Choosing moments to bound the energy of a nine-site piece of the triangular lattice in the Hubbard model

The sites, with one orbital each, lie on a triangular grid:

   1
 2   3   4   5
       6       7
         8   9

The 11 nearest-neighbour bonds are 1–2–3–4–5, 8–9, 1–3, 3–6, 4–6, 5–7, 6–8 and 7–9. The Hamiltonian is H = −t Σ hᵢⱼ + U Σ nᵢ↑nᵢ↓, where hᵢⱼ = Σσ (c†ᵢσ cⱼσ + h.c.) hops along a bond. Here t = 1 and U = 2, so energies are in units of t.

E₀ is the lowest energy of this finite lattice model with eight electrons. Which of nine families of constraints raise a lower bound on it most?

Bounds are rounded outwards (lower ones down, upper ones up). Unless stated otherwise, gaps and percentages come from the printed numbers.

The one-electron levels are −2.732, −1.732, −1 (twice), 0.732, 1 (twice), 1.732 and 2, so eight free electrons close a shell below a gap of 1.732, at a total of −12.93. With the interaction, the best determinant found gives E₀ ≤ −9.3360, and a Lanczos vector of spin 0 over 15,876 determinants gives E₀ ≤ −9.8609. Their difference, 0.5249, serves as the correlation energy.

A ground state makes the matrix ⟨A†B⟩ positive semidefinite for A, B in any list of operators, and has ⟨A†(Σnᵢ − 8)⟩ = 0, so the least ⟨H⟩ under these conditions is a lower bound. The first list has 1, cᵢσ, nᵢ, nᵢ↑nᵢ↓, cᵢ↑cᵢ↓, the spins Sᵢ and their adjoints. Averaging over spin rotations and the four permutations of the sites that preserve H leaves 125 unknown moments, and the bound is −12.9283, which up to rounding is no better than dropping the interaction. No state has the optimal moments found. They make site 5 empty, single and double with probabilities p₀ = 0.017, p₁ = 0.983 and p₂ = 0.000, for which Cauchy–Schwarz limits √(⟨h₄₅⟩² + ⟨h₅₇⟩²) to √(8p₁)(√p₀ + √p₂) = 0.37, yet they have √(1.192² + 1.401²) = 1.84.

At site 4 the equations of motion are
  [c₄↑, H] = −c₃↑ − c₅↑ − c₆↑ + 2n₄↓c₄↑,
  [n₄↓c₄↑, H] = 2n₄↓c₄↑ − (n₄↓c₃↑ − S⁻₄c₃↓ + c†₃↓c₄↑c₄↓) − (n₄↓c₅↑ − S⁻₄c₅↓ + c†₅↓c₄↑c₄↓) − (n₄↓c₆↑ − S⁻₄c₆↓ + c†₆↓c₄↑c₄↓).
They suggest some of these nine candidates, each taken together with adjoints, spin-rotated images and i ↔ j:
- Hubbard operators: nᵢ↓cᵢ↑ on the 9 sites
- bond hops: c†ᵢσ cⱼσ′ on the 11 bonds
- spin-dressed electrons: Sᶻᵢcⱼ↑ + S⁻ᵢcⱼ↓ on the 11 bonds
- pair-dressed holes: c†ⱼ↓cᵢ↑cᵢ↓ on the 11 bonds
- electron triples: cᵢ↑cᵢ↓cⱼ↑ on the 11 bonds
- spin-dressed Hubbard operators: Sᶻᵢ(nⱼ↓ − ½)cⱼ↑ + S⁻ᵢ(nⱼ↑ − ½)cⱼ↓ on the 11 bonds
- distant spin dressings: Sᶻᵢcₖ↑ + S⁻ᵢcₖ↓ on the 12 pairs i, k two bonds apart
- distant pair dressings: c†ₖ↓cᵢ↑cᵢ↓ on the 12 pairs i, k two bonds apart
- two-site density matrices: ρ ⪰ 0 on the 11 bonds

Each round tries every candidate left. The table gives the share of the remaining gap that it closes, and the best is kept. A row ends when its family is kept. We stop after six rounds. Figures for sets whose bounds aren't printed use unrounded values.

candidate | round 1 | round 2 | round 3 | round 4 | round 5 | round 6
Hubbard operators | 92%
bond hops | 84% | 3% | 3% | 4% | 4% | 12%
spin-dressed electrons | 0% | 58%
pair-dressed holes | 49% | 7% | 6% | 10% | 5% | 21%
electron triples | 0% | 0% | 0% | 0% | 0% | 0.4%
spin-dressed Hubbard operators | 0% | 21% | 31% | 57%
distant spin dressings | 0% | 23% | 35%
distant pair dressings | 0.4% | 6% | 10% | 6% | 13%
two-site density matrices | 36% | 0% | 3% | 3% | 3% | 3%

round | added | moments | largest block | seconds for the kept set | E₀ ≥ | gap/correlation energy
1 | Hubbard operators | 172 | 10 | 0.06 | −10.0923 | 44%
2 | spin-dressed electrons | 369 | 21 | 0.1 | −9.9581 | 19%
3 | distant spin dressings | 711 | 31 | 0.3 | −9.9238 | 12%
4 | spin-dressed Hubbard operators | 1133 | 42 | 1 | −9.8880 | 5.2%
5 | distant pair dressings | 1690 | 52 | 2.3 | −9.8845 | 4.5%
6 | pair-dressed holes | 2247 | 63 | 4.6 | −9.8796 | 3.6%

The spin-dressed electrons work together with the Hubbard operators: they raise the bound by under 0.001 in round 1, but by 0.1342 in round 2. Once the Hubbard operators are in, the gain from bond hops falls from 2.588 to 0.007. Leaving one family out of the final set multiplies its gap by 34 (Hubbard operators), 3.9 (spin-dressed electrons), 2.5 (distant spin dressings), 2.1 (spin-dressed Hubbard operators), 1.38 (distant pair dressings) and 1.26 (pair-dressed holes).

Here are some uncertified moments of the optima found, beside the symmetry-averaged trial state's. Spin correlations are left out where the energy needn't fix them yet.

moment | round 1 | round 2 | round 6 | trial state
⟨n₁⟩ | 0.802 | 0.790 | 0.791 | 0.791
⟨n₃⟩ | 0.767 | 0.754 | 0.749 | 0.747
⟨n₄⟩ | 0.905 | 0.906 | 0.906 | 0.906
⟨n₅⟩ | 0.957 | 0.969 | 0.970 | 0.970
⟨n₇⟩ | 0.952 | 0.958 | 0.959 | 0.959
⟨n₁↑n₁↓⟩ | 0.091 | 0.095 | 0.097 | 0.098
⟨n₃↑n₃↓⟩ | 0.101 | 0.106 | 0.108 | 0.108
⟨n₄↑n₄↓⟩ | 0.129 | 0.144 | 0.153 | 0.155
⟨n₅↑n₅↓⟩ | 0.133 | 0.153 | 0.163 | 0.166
⟨n₇↑n₇↓⟩ | 0.135 | 0.151 | 0.160 | 0.163
⟨h₁₂⟩ | 1.473 | 1.486 | 1.493 | 1.496
⟨h₁₃⟩ | 0.986 | 0.985 | 0.986 | 0.986
⟨h₃₄⟩ | 0.866 | 0.873 | 0.871 | 0.871
⟨h₄₅⟩ | 1.111 | 1.112 | 1.113 | 1.111
⟨h₄₆⟩ | 1.067 | 1.084 | 1.097 | 1.104
⟨S₁·S₂⟩ | – | −0.316 | −0.313 | −0.313
⟨S₁·S₃⟩ | – | −0.111 | −0.109 | −0.108
⟨S₃·S₄⟩ | – | −0.095 | −0.089 | −0.088
⟨S₄·S₅⟩ | – | −0.192 | −0.181 | −0.174

The mean occupations per one-electron orbital, each rounded on its own, are:

level | round 1 | round 2 | round 6 | trial state
−2.732 | 1.984 | 1.975 | 1.972 | 1.972
−1.732 | 1.957 | 1.956 | 1.956 | 1.954
−1.000 | 1.872 | 1.911 | 1.929 | 1.936
0.732 | 0.134 | 0.092 | 0.067 | 0.059
1.000 | 0.074 | 0.054 | 0.047 | 0.044
1.732 | 0.014 | 0.019 | 0.020 | 0.021
2.000 | 0.018 | 0.029 | 0.034 | 0.035

With the multipliers checked in interval arithmetic, the families kept give −9.8796 ≤ E₀ ≤ −9.8609. For other values of U, here is the bracket with the first list and Hubbard operators, and the share of it that one more family closes.

U | −8 | −2 | 1 | 4 | 8 | 16
E₀ ≤ | −35.576 | −17.072 | −11.263 | −7.798 | −5.719 | −4.318
E₀ ≥ | −36.443 | −17.315 | −11.329 | −8.425 | −6.771 | −5.483
bond hops | 0.1% | 0.1% | 0.3% | 8% | 14% | 9%
spin-dressed electrons | 11% | 33% | 56% | 56% | 58% | 62%
pair-dressed holes | 15% | 14% | 10% | 3% | 5% | 4%
electron triples | 0% | 0% | 0% | 0% | 0% | 0%
spin-dressed Hubbard operators | 9% | 20% | 23% | 21% | 29% | 41%
distant spin dressings | 2% | 14% | 22% | 26% | 34% | 39%
distant pair dressings | 5% | 9% | 7% | 5% | 5% | 4%
two-site density matrices | 1% | 1% | 0.1% | 2% | 23% | 49%